Weighted cluster bounds for the spinless t–V model on a two-dimensional net with triangles, four-rings, hexagons and four sites per cell at n = 1/2

Spinless fermions move on an infinite two-dimensional lattice with sites A, B, C and D in each cell. Each cell's bonds, with the far end's cell offset in brackets, are of five types:
  α: A–C, A–C(1,1)
  β: A–D
  γ: B–D, D–B(1,1)
  δ: C–D, D–C(1,1)
  ζ: B–C(1,0)
Coordination numbers are 3 for A and B, and 5 for C and D.

  H = Σ_bonds [−t T_ij + V q_i q_j],

with T_ij = c†_i c_j + h.c. and q_i = n_i − ½. Here t = 1 and V = 3. There are n = 1/2 fermions per site, or 2 per cell, and e is the ground-state energy per site. How well do clusters of 2 to 14 sites bound e from below?

Bounds are rounded outwards (lower ones down, upper ones up). Unless stated otherwise, gaps and percentages come from the printed numbers.

Single bonds. First write H as a sum of two-site operators h.
  α, 2 per cell (1 = A, 2 = C): h = −T_12 + 3 q_1 q_2. With N = 0 to 2 fermions the lowest levels are 0.75, −1.75 and 0.75.
  β, 1 per cell (1 = A, 2 = D): the same h as α.
  γ, 2 per cell (1 = B, 2 = D): the same h as α.
  δ, 2 per cell (1 = C, 2 = D): the same h as α.
  ζ, 1 per cell (1 = B, 2 = C): the same h as α.
The minima add, so e ≥ [2 × (−1.75) − 1.75 + 2 × (−1.75) + 2 × (−1.75) − 1.75]/4 = −3.5000.

Upper bounds come from trial states. Uncorrelated sites, filled at random, have energy 0. A Hartree–Fock state in a doubled cell (densities that differ by up to 0.90 on equivalent sites) gives e ≤ −1.3582. Separate strips holding 15/16 of the bonds, in matrix-product states of bond dimension 50, give e ≤ −1.3398. A gap is the distance from a lower bound to −1.3582, relative to the energy 1.3582 gained over the uncorrelated sites.

Anderson's clusters. Averaging a ground state over the lattice's symmetries keeps its energy and gives equivalent terms equal means. So if a cluster operator h has the same total coefficient, for each type of term, as one cell of H − μ Σ q_i, then 4e = ⟨h⟩, which is at least the lowest level λ of h over all sectors of particle number. Each bound has its own best μ, and a cluster's means refer to a mixture of the lowest states of h with the right density. Several clusters (I, II, …) may share h, and then their λ add. In equal sharing, each of them counts once for every symmetric copy that it has per cell. The table gives the lower bound on e when each total is shared equally, and when the shares are optimized. Sites are named by position, so B10 is site B of cell (1,0).
row | sites | shape | bonds | largest sector | equal weights | optimized | gap | seconds
(a) | A00 C00 D00; B00 D00 C10 | triangle; path | 1α 1β 1δ; 1γ 1ζ | 3 | −2.1098 | −2.0660 | 52% | <0.1
(b) | A00 B00 C00 D00; A00 D00 B01 C11 | triangle, one dangling site; triangle, one dangling site | 1α 1β 1γ 1δ; 1α 1β 1δ 1ζ | 6 | −2.1107 | −1.9412 | 43% | <0.1
(c) | A00 B00 C00 D00; D00 B11 D11 C21 | triangle, one dangling site; star | 1α 1β 1γ 1δ; 2γ 1ζ | 6 | −2.0079 | −1.8755 | 38% | <0.1
(d) | A00 D00 B01 B11 C11 | triangle, two dangling sites | 1α 1β 1γ 1δ 1ζ | 10 | −1.9302 | −1.9302 | 42% | <0.1
(e) | A00 B00 C00 D00 C10 | triangle, two dangling sites | 1α 1β 1γ 1δ 1ζ | 10 | −1.9463 | −1.9453 | 43% | <0.1
(f) | A00 D00 B01 B11 C11 D11 | triangle, 4-ring, one dangling site | 1α 1β 2γ 2δ 1ζ | 20 | −1.6823 | −1.6568 | 22% | <0.1
(g) | A00 B00 C00 D00 C10 C11 | two triangles, two dangling sites | 2α 1β 1γ 2δ 1ζ | 20 | −1.7195 | −1.7138 | 26% | <0.1
(h) | A00 D00 B01 A11 B11 C11 D11 | two triangles, 4-ring, one dangling site | 2α 2β 2γ 2δ 1ζ | 35 | −1.5135 | −1.5131 | 11% | <0.1
(i) | A00 B00 C00 D00 C10 B11 C11 | two triangles, three dangling sites | 2α 1β 2γ 2δ 1ζ | 35 | −1.7013 | −1.6371 | 21% | <0.1
(j) | A00 C00 D00 B01 A11 B11 C11 D11 | three triangles, 4-ring, one dangling site | 3α 2β 2γ 3δ 1ζ | 70 | −1.6246 | −1.4995 | 10% | 0.2
(k) | A00 B00 C00 D00 B11 C11 D11 C21 | two triangles, 4-ring, two dangling sites | 2α 1β 3γ 3δ 1ζ | 70 | −1.7195 | −1.5877 | 17% | 0.2
(l) | A00 C00 D00 B01 A11 B11 C11 D11 C22 | four triangles, 4-ring, one dangling site | 4α 2β 2γ 4δ 1ζ | 126 | −1.6401 | −1.4957 | 10% | 0.1
(m) | A00 B00 C00 D00 B01 A11 B11 C11 D11 C22 | four triangles, 4-ring, two dangling sites | 4α 2β 3γ 4δ 1ζ | 252 | −1.6536 | −1.4541 | 7.1% | 0.6
(n) | A00 C00 D00 B01 A11 B11 C11 D11 A22 B22 C22 D22 | five triangles, two 4-rings, one dangling site | 5α 3β 4γ 5δ 1ζ | 924 | −1.6228 | −1.4335 | 5.5% | 2
(o) | A00 B00 C00 D00 B01 A11 B11 C11 D11 C21 B22 C22 | four triangles, 4-ring, four dangling sites | 4α 2β 4γ 4δ 2ζ | 924 | −1.5756 | −1.4165 | 4.3% | 1
(p) | A00 D00 A11 B11 C11 D11 A21 C21 D21 A22 B22 C22 D22 C32 | six triangles, two 4-rings, two 6-rings | 6α 4β 4γ 6δ 2ζ | 3432 | −1.4878 | −1.4418 | 6.2% | 4
(q) | A00 B00 C00 D00 B01 A11 B11 C11 D11 C21 B22 C22 D22 C32 | four triangles, two 4-rings, four dangling sites | 4α 2β 5γ 5δ 3ζ | 3432 | −1.5240 | −1.4051 | 3.5% | 15
With equal weights (b), (i), (j), (k), (l), (m), (n), (o) and (q) each lose to some smaller cluster. Optimized, (m) with 10 sites beats every equal-weight row. At equal size, optimized (o) beats (n) and (q) beats (p) despite having fewer bonds.

Number the sites as listed, from 1. Row (a) has bonds α 12, β 13, δ 23 in I and γ 12, ζ 13 in II. Its optimized weights, at μ = 1.17, round to
  h on I = −2 T_12 − T_13 − 2 T_23 + 6 q_1 q_2 + 3 q_1 q_3 + 6 q_2 q_3 − 1.17 q_1 − 1.06 q_2 − 0.44 q_3.
  h on II = −2 T_12 − T_13 + 6 q_1 q_2 + 3 q_1 q_3 − 1.17 q_1 − 0.11 q_3 − 0.73 q_2.
With 0, 1, 2, … fermions the lowest levels are about 5.08, −4.462, −4.465, 2.41 on I; 3.25, −3.801, −3.800, 1.24 on II. The proved minima give e ≥ [−4.4649 − 3.8012]/4 ≥ −2.0666. A separate certificate, not shown, has less rounded coefficients, and its own minima over all particle numbers give −2.0660.

Row (c) has bonds α 13, β 14, γ 24, δ 34 in I and γ 12 23, ζ 24 in II. Its optimized weights, at μ = 0.59, round to
  h on I = −2 T_13 − T_14 − 2 T_34 + 6 q_1 q_3 + 3 q_1 q_4 + 1.44 q_2 q_4 + 6 q_3 q_4 − 0.59 q_1 + 0.43 q_2 − 0.44 q_3 − 0.06 q_4.
  h on II = −2(T_12 + T_23)/2 − T_24 + 4.56(q_1 q_2 + q_2 q_3)/2 + 3 q_2 q_4 − 1.02 q_2 − 0.15 q_4 − 0.53(q_1 + q_3)/2.
The levels are about 4.44, −4.705, −4.703, −3.84, 3.78 on I; 2.74, −2.801, −2.48, −2.797, 1.04 on II. The proved minima give e ≥ [−4.7047 − 2.8007]/4 ≥ −1.8764. A separate certificate with less rounded coefficients gives −1.8755.

Row (f) has bonds α 15, β 12, γ 24 46, δ 25 56, ζ 35. Its optimized weights, at μ = −0.12, round to
  h = −2 T_15 − T_12 − 1.02 T_24 − 0.98 T_46 − 0.86 T_25 − 1.14 T_56 − T_35 + 6 q_1 q_5 + 3 q_1 q_2 + 4 q_2 q_4 + 2 q_4 q_6 + 4.59 q_2 q_5 + 1.41 q_5 q_6 + 3 q_3 q_5 + 0.12 q_1 − 0.05 q_3 + 0.17 q_4 + 0.12 q_5 − 0.07 q_2 + 0.19 q_6.
The levels are about 5.76, −3.36, −6.631, −6.628, −6.620, −2.69, 6.24. The proved minimum gives e ≥ −6.6309/4 ≥ −1.6578. A separate certificate with less rounded coefficients gives −1.6568.

Row (l) has bonds α 12 17 57 59, β 13 58, γ 36 68, δ 23 37 78 89, ζ 47. In its certificate, at μ = 0.09, h is the sum over rows of the coefficient times the average of the operators.
operators | equal share | mean at equal shares (uncertified) | optimized coefficient, rounded
T_ij on α bonds, total −2:
  T_12, T_59 | 1/2 | 0.79 | −0.19
  T_17, T_57 | 1/2 | 0.17 | −1.81
T_ij on δ bonds, total −2:
  T_23, T_89 | 1/2 | 0.33 | −0.19
  T_37, T_78 | 1/2 | 0.10 | −1.81
q_i q_j on α bonds, total 6:
  q_1 q_2, q_5 q_9 | 1/2 | −0.20 | 0.63
  q_1 q_7, q_5 q_7 | 1/2 | −0.09 | 5.37
q_i q_j on δ bonds, total 6:
  q_2 q_3, q_8 q_9 | 1/2 | −0.09 | 1.06
  q_3 q_7, q_7 q_8 | 1/2 | −0.10 | 4.94
q_i on B, total −0.09:
  q_4 | 1/2 | 0.04 | −0.1
  q_6 | 1/2 | 0.01 | 0.01
q_i on C, total −0.09:
  q_2, q_9 | 2/3 | −0.11 | −0.13
  q_7 | 1/3 | −0.04 | 0.04
The terms that leave no choice add −(T_13 + T_58)/2 − 2(T_36 + T_68)/2 − T_47 + 3(q_1 q_3 + q_5 q_8)/2 + 6(q_3 q_6 + q_6 q_8)/2 + 3 q_4 q_7 − 0.09(q_1 + q_5)/2 − 0.09(q_3 + q_8)/2.
The levels are about 6.18, −1.48, −5.00, −5.73, −5.984, −5.984, −5.977, −5.39, −1.74, 5.82. The proved minimum gives e ≥ −5.9845/4 ≥ −1.4962. A separate certificate with less rounded coefficients gives −1.4957. Equal weights let ⟨T_12⟩ exceed ⟨T_17⟩ by 0.62, and the optimum brings both to about 0.40.

Reweighting (l) gains 0.1444, or 51% of its gap at equal weights. By the unrounded bounds of separate runs, reweighting only T_ij gives 77% of that gain, only q_i q_j gives 43% and only q_i gives 4%. Reweighting all but T_ij gives 45%, all but q_i q_j gives 78% and all but q_i gives over 99%.

The gap 0.1375 of (l) splits among the terms of H by the difference of their uncertified means:
term | coefficient per site | mean in the bound | in the best trial state | part of the gap
T_ij on α bonds | −0.5 | 0.396 | 0.291 | 0.053
T_ij on β bonds | −0.25 | 0.386 | 0.028 | 0.090
T_ij on γ bonds | −0.5 | 0.582 | 0.298 | 0.142
T_ij on δ bonds | −0.5 | 0.180 | 0.176 | 0.002
T_ij on ζ bonds | −0.25 | 0.550 | 0.197 | 0.088
q_i q_j on α bonds | 1.5 | −0.111 | −0.212 | −0.152
q_i q_j on β bonds | 0.75 | −0.021 | 0.193 | 0.161
q_i q_j on γ bonds | 1.5 | −0.174 | −0.211 | −0.056
q_i q_j on δ bonds | 1.5 | −0.071 | −0.190 | −0.179
q_i q_j on ζ bonds | 0.75 | −0.180 | −0.195 | −0.011

Result: −1.4051 ≤ e ≤ −1.3582, a gap of 3.5%. The lower bound comes from row (q), by a separate certificate that is not shown.